Ground-state conditions on ⟨XX + YY⟩ for the spin-1/2 XXZ model in a field on the pendant-spin hexaboride net, J = (1, 1, 1), Δ = 1.5, h = 2

Spins 1/2 with Pauli matrices X, Y, Z sit on the infinite hexaboride net with one extra site hanging from every site. Its 3D cell has twelve sites (A1 to A6, B1 to B6), and A5(1,0,0) is A5 shifted by (1,0,0) cells. Each cell's 21 bonds form three symmetry classes:
class 1, J₁ = 1: A1–A2, A1–A3, A1–A4, A1–A6, A2–A3, A2–A4, A2–A5, A3–A5, A3–A6, A4–A5, A4–A6, A5–A6 (making octahedra)
class 2, J₂ = 1: A1–A5(1,0,0), A2–A6(0,−1,0), A3–A4(0,0,−1) (making dimers)
class 3, J₃ = 1: A1–B1, A2–B2, A3–B6, A4–B5, A5–B4, A6–B3 (to the pendant sites, making dimers)
H = Σ J (XᵢXⱼ + YᵢYⱼ + Δ ZᵢZⱼ) − h Σ Zᵢ counts each bond once, with Δ = 1.5 and h = 2. Bound t₃, the mean of ⟨XX + YY⟩ over the class-3 bonds, from both sides, for every periodic state that has the least energy per site, e.

Bounds and ranges are rounded outwards (lower ends down, upper ends up), and a tiny safety margin can shift even round values. Widths and percentages come from the printed numbers.

Let t₁, t₂, t₃ be the means of ⟨XX + YY⟩ over each class, z₁, z₂, z₃ those of ⟨ZZ⟩ over each class and m(A), m(B) those of ⟨Z⟩ over each letter's sites. Then e = t₁ + 0.25 t₂ + 0.5 t₃ + 1.5 z₁ + 0.375 z₂ + 0.75 z₃ − m(A) − m(B). Averaged over spin rotations about z, a bond has ⟨XX⟩ = ⟨YY⟩ = t/2. A ground state is stationary, ⟨[H, O]⟩ = 0 for any local O. It is also stable, ⟨P†[H, P]⟩ ≥ 0, as no local operator P can lower its energy (Bratteli–Kishimoto–Robinson). Both conditions are linear in the state, so they survive averaging over symmetries.

Call A1 site 0 and its neighbours A2, A3, A4, A6, A5(1,0,0), B1 sites 1 to 6. Then
  [H, X₀]/2i = −2Y₀ + 1.5 Y₀Z₁ + 1.5 Y₀Z₂ + 1.5 Y₀Z₃ + 1.5 Y₀Z₄ + 1.5 Y₀Z₅ + 1.5 Y₀Z₆ − Z₀Y₁ − Z₀Y₂ − Z₀Y₃ − Z₀Y₄ − Z₀Y₅ − Z₀Y₆
  [H, Y₀]/2i = 2X₀ − 1.5 X₀Z₁ − 1.5 X₀Z₂ − 1.5 X₀Z₃ − 1.5 X₀Z₄ − 1.5 X₀Z₅ − 1.5 X₀Z₆ + Z₀X₁ + Z₀X₂ + Z₀X₃ + Z₀X₄ + Z₀X₅ + Z₀X₆
For P = aX₀ + ibY₀, stability reads a²(2m(A) − 6z₁ − 1.5 z₂ − 1.5 z₃ − 2t₁ − 0.5 t₂ − 0.5 t₃) + 2ab(−2 + 7.5 m(A) + 1.5 m(B)) + b²(2m(A) − 6z₁ − 1.5 z₂ − 1.5 z₃ − 2t₁ − 0.5 t₂ − 0.5 t₃) ≥ 0 for all real a and b. In particular a = ±b gives 19m(A) − 12z₁ − 3z₂ − 3z₃ − 4t₁ − t₂ − t₃ − 4 + 3m(B) ≥ 0 and −11m(A) − 12z₁ − 3z₂ − 3z₃ − 4t₁ − t₂ − t₃ + 4 − 3m(B) ≥ 0.

Any state bounds e from above. These repeat a unit along the given cell vectors, perhaps with commuting or disjoint gates on top, so that interval arithmetic can evaluate them on the infinite lattice.
optimized unit | repeated by | e ≤
24 unentangled spins | (1,1,0) (1,0,1) (0,1,1) | −2.0251
24 spins with 42 commuting gates exp(−iθSᶻSᶻ), one a bond, in local axes | (1,1,0) (1,0,1) (0,1,1) | −2.3736
two 12-site clusters | (1,1,0) (1,0,1) (0,1,1) | −2.3617
two 12-site clusters joined by six 4-site gates | (1,1,0) (1,0,1) (0,1,1) | −2.4473

The matrix ⟨P†Q⟩ over any list of operators is positive semidefinite in every state. A ground state averaged over symmetries keeps its energy, so entries can be equated under translations and 48 point operations, and many vanish or coincide by spin symmetries and time reversal. Optimizing over the remaining entries, or moments, is a semidefinite program, whose dual certificate is verified in interval arithmetic. Lists are centred on A1 and B1, with 1 included, and reach is the sum of an operator's sites' distances from the centre, in bonds. This positivity uses X, Y, Z to reach 2 (63+21); H's own bond strings to reach 2 (30+3); other Pauli strings on bonds to reach 2 (60+6); products of spins two steps apart to reach 2 (225+45). Stability uses X, Y, Z to reach 2 (63+21); bond strings to reach 1 (54+9). The equations come from those short products O of two listed operators whose commutator needs no new moment. Each row minimizes and maximizes t₃, and also e where no trial energy is assumed.
row | constraints | moments | equations | t₃ | width, of the possible 4 | e | seconds for t₃
1 | positivity, and e at most the unentangled state's | 700 | 0 | −1.954 to 0.659 | 65% | ≥ −2.6861 | 2
2 | positivity, and e at most the best trial state's | 700 | 0 | −1.600 to 0.108 | 43% | ≥ −2.6861 | 2
3 | positivity and stationarity, with no trial state | 700 | 21 | −1.907 to 1.882 | 95% | −2.6787 to 4.6251 | 1
4 | row 3, and stability for P on one site | 700 | 21 | −1.907 to −0.012 | 47% | −2.6787 to −0.6065 | 2
5 | row 3, and stability for sums of one-site operators | 842 | 35 | −1.907 to −0.155 | 44% | −2.6787 to −1.2997 | 2
6 | row 5, with bond strings in those sums | 1113 | 72 | −1.873 to −0.187 | 42% | −2.6783 to −1.7483 | 4
7 | row 6 without stationarity | 1113 | 0 | −1.943 to −0.182 | 44% | −2.6857 to −1.7072 | 3
8 | row 6, and e at most the best trial state's | 1113 | 72 | −1.525 to −0.233 | 32% | ≥ −2.6783 | 4
9 | row 8 with longer lists | 3063 | 219 | −1.451 to −0.248 | 30% | ≥ −2.6643 | 25

Row 9 takes three-spin products to reach 2 (405+0) for positivity and X, Y, Z to reach 3 (156+63); bond strings to reach 2 (90+9) for stability. The trial energy alone (row 2) leaves a window of 1.708, stability and stationarity alone (row 6) leave 1.686, and together (row 8) they leave 1.292. With no wavefunction at all, the conditions prove e ≤ −1.7483, which is weaker than even the unentangled state.

The rows' certificates aren't printed. Row 9 gives the best lower bound on e, and a trial state the best upper one. So −2.6643 ≤ e ≤ −2.4473, which is 0.4222 to 0.6392 below the unentangled state's −2.0251. Diagonalizing 12 sites with periods (1,0,0) (0,1,0) (0,0,1) gives an uncertified −2.0605, which the upper bound rules out for the infinite lattice.
The result is −1.451 ≤ t₃ ≤ −0.248, from row 9. The unentangled state has −0.257, and the best trial state has −0.694. Row 8 also bounds other symmetry-averaged means:
mean | proved range
t₁ | −0.640 to −0.113
t₂ | −1.649 to 0.124
z₁ | −0.334 to −0.052
XX on A1–B4(1,0,0) (2 steps apart) | −0.189 to 0.421
XX on A1–A5 (2 steps apart) | −0.237 to 0.604
XX on A1–B4 (3 steps apart) | −0.605 to 0.433

At other fields, row 6 needs no trial state to give:
h | t₃ | e | width of e's range, relative to its lower end
0.5 | −1.874 to −0.539 | −2.4037 to −1.7272 | 28%
1 | −1.873 to −0.358 | −2.4322 to −1.7174 | 29%
1.5 | −1.873 to −0.233 | −2.5138 to −1.7149 | 32%
2.5 | −1.756 to −0.162 | −2.9008 to −1.8440 | 36%
3 | −1.360 to −0.147 | −3.1465 to −2.0564 | 35%
4 | −0.860 to −0.126 | −3.6740 to −2.6513 | 28%